Young-diagram inequalities for the SU(4) twisted triangular tube

For each n ∈ ℤ, the sites aₙ, bₙ and cₙ have four states (colours), P swaps two sites, and

H = Σₙ [4 [P(aₙ, bₙ) + P(bₙ, cₙ) + P(aₙ, cₙ)] + 3 [P(aₙ, aₙ₊₁) + P(bₙ, bₙ₊₁) + P(cₙ, cₙ₊₁) + P(aₙ, bₙ₊₁) + P(bₙ, cₙ₊₁) + P(cₙ, aₙ₊₁)]].

Bound the ground-state energy per cell, e, in exact rationals.

Bounds are rounded outwards (lower ones down, upper ones up). The gap and percentages come from the printed bounds.

Averaged over n, let x = ⟨P(aₙ, bₙ) + P(aₙ, cₙ) + P(bₙ, cₙ)⟩/3, y = ⟨P(aₙ, aₙ₊₁) + P(bₙ, bₙ₊₁) + P(cₙ, cₙ₊₁)⟩/3 and z = ⟨P(aₙ, bₙ₊₁) + P(bₙ, cₙ₊₁) + P(cₙ, aₙ₊₁)⟩/3, so that e = 12x + 9y + 9z. A block here is two groups of sites, with one coupling inside each and one between them. The sum P(A) of all swaps in a group equals Σ(column − row) over the boxes of its Young diagram, which has at most four rows and is written by row lengths. The swaps across are P(A; B) = P(A ∪ B) − P(A) − P(B), and α⊗β → γ gives the diagrams of A, B and A ∪ B. A block's lowest level, averaged over its images under the lattice's symmetries, is a linear inequality on the means, and a linear program combines these.

Single bonds give x ≥ −1, y ≥ −1 and z ≥ −1, so e ≥ −12 − 9 − 9 = −30. Such blocks of three or four gain nothing in x, y and z alone.

Blocks of five sites:
- P(a₁, c₁, b₂; b₁, a₂) is least for [21]⊗[11] → [2111], at −5 − 0 + 1 = −4, so 3x + 2y + z ≥ −4 (the last optimum had −6).
- P(a₁, b₁, a₂; c₁, b₂) is least for [21]⊗[11] → [2111], at −5 − 0 + 1 = −4, so 3x + y + 2z ≥ −4 (was −6).
- 2P(c₁, b₂, a₃; a₂, c₂) − P(a₂, c₂) is least for [111]⊗[2] → [2111], at 2(−5 + 3 − 1) − 1 = −7, tied with [21]⊗[11] → [2111] and [21]⊗[2] → [221], so 3x + 4y + 4z ≥ −7 (was −11).
Then e = (7/5)(3x + 2y + z) + (7/5)(3x + y + 2z) + (6/5)(3x + 4y + 4z) ≥ −28/5 − 28/5 − 42/5 = −98/5 = −19.6. An optimal point is x = −11/15, y = −3/5, z = −3/5.

Blocks of six sites:
- P(b₁, c₁, a₂, b₂; a₁, c₂) is least for [211]⊗[2] → [2211], at −5 + 2 − 1 = −4, tied with [22]⊗[11] → [2211], [22]⊗[2] → [222] and [31]⊗[11] → [3111], so 2x + y + z ≥ −2 (was −8/3).
- P(a₁, c₁, b₂, a₃, b₃; a₂) is least for [221]⊗[1] → [2211], at −5 + 2 = −3, tied with [311]⊗[1] → [3111], so x + 2y + 2z ≥ −3 (was −47/15).
Then e = 5(2x + y + z) + 2(x + 2y + 2z) ≥ −10 − 6 = −16. An optimal point is x = −1/3, y = −1/3, z = −1.

All two-group blocks of up to six among nine consecutive sites (ordered a₁, b₁, c₁, a₂, …), with 9 unknowns, stay at −16.

From above, take products of antisymmetrized blocks. A swap is −1 inside one, and between blocks its mean is the chance of equal colours. Periods of 1, 2, 3 and 4 cells were searched.
- Single sites, repeated every three cells: give colour 1 to a₁, c₂, b₃, colour 2 to b₁, a₂, c₃ and colour 3 to c₁, b₂, a₃. Then x = 0, y = 0 and z = 0, so e ≤ 0.
- Pairs, repeated every three cells: antisymmetrize a₁b₁ in colours {1, 2}, a₂c₂ in colours {1, 3} and b₃c₃ in colours {2, 3}; give colour 4 to c₁, b₂, a₃. Then x = (−3×1 + 6×0)/9 = −1/3, y = (3×1/4 + 6×0)/9 = 1/12 and z = (6×0 + 3×1/4)/9 = 1/12, so e ≤ −5/2 = −2.5.
- Up to four sites, repeated every four cells: antisymmetrize a₁b₁c₁b₂ in a singlet, a₂c₂a₃b₃ in a singlet and c₃a₄b₄c₄ in a singlet. Then x = (−8×1 + 4×1/4)/12 = −7/12, y = (9×1/4 − 3×1)/12 = −1/16 and z = (8×1/4 − 4×1)/12 = −1/6, so e ≤ −145/16 = −9.0625.

Numerically, weighted clusters of 8 sites certify e ≥ −15.629 (0.8 s for the best cluster tried), and a matrix-product state of bond dimension 32 certifies e ≤ −10.651 (26 s). The gap between the rational bounds −16 and −145/16 is 6.94, about 38% of the best upper bound's depth below the infinite-temperature energy of 7.5.

The matrix-product state has x = −0.841, y = −0.030 and z = −0.032 (uncertified).

With coupling J on the y and z bonds, e = 12x + 3Jy + 3Jz. Other blocks then matter too:
- 2P(a₁, c₁; a₂) − P(a₁, c₁) is least for [11]⊗[1] → [111], at 2(−3 + 1) − (−1) = −3, tied with [2]⊗[1] → [21], so −x + 2y + 2z ≥ −3.

J | optimal x, y, z | e ≥
0 to 2 | −1, 1/3, −1/3 | −12
2 to 8 | −1/3, −1/3, −1 | −4 − 4J
8 to 16 | 0, −1/2, −1 | −(9/2)J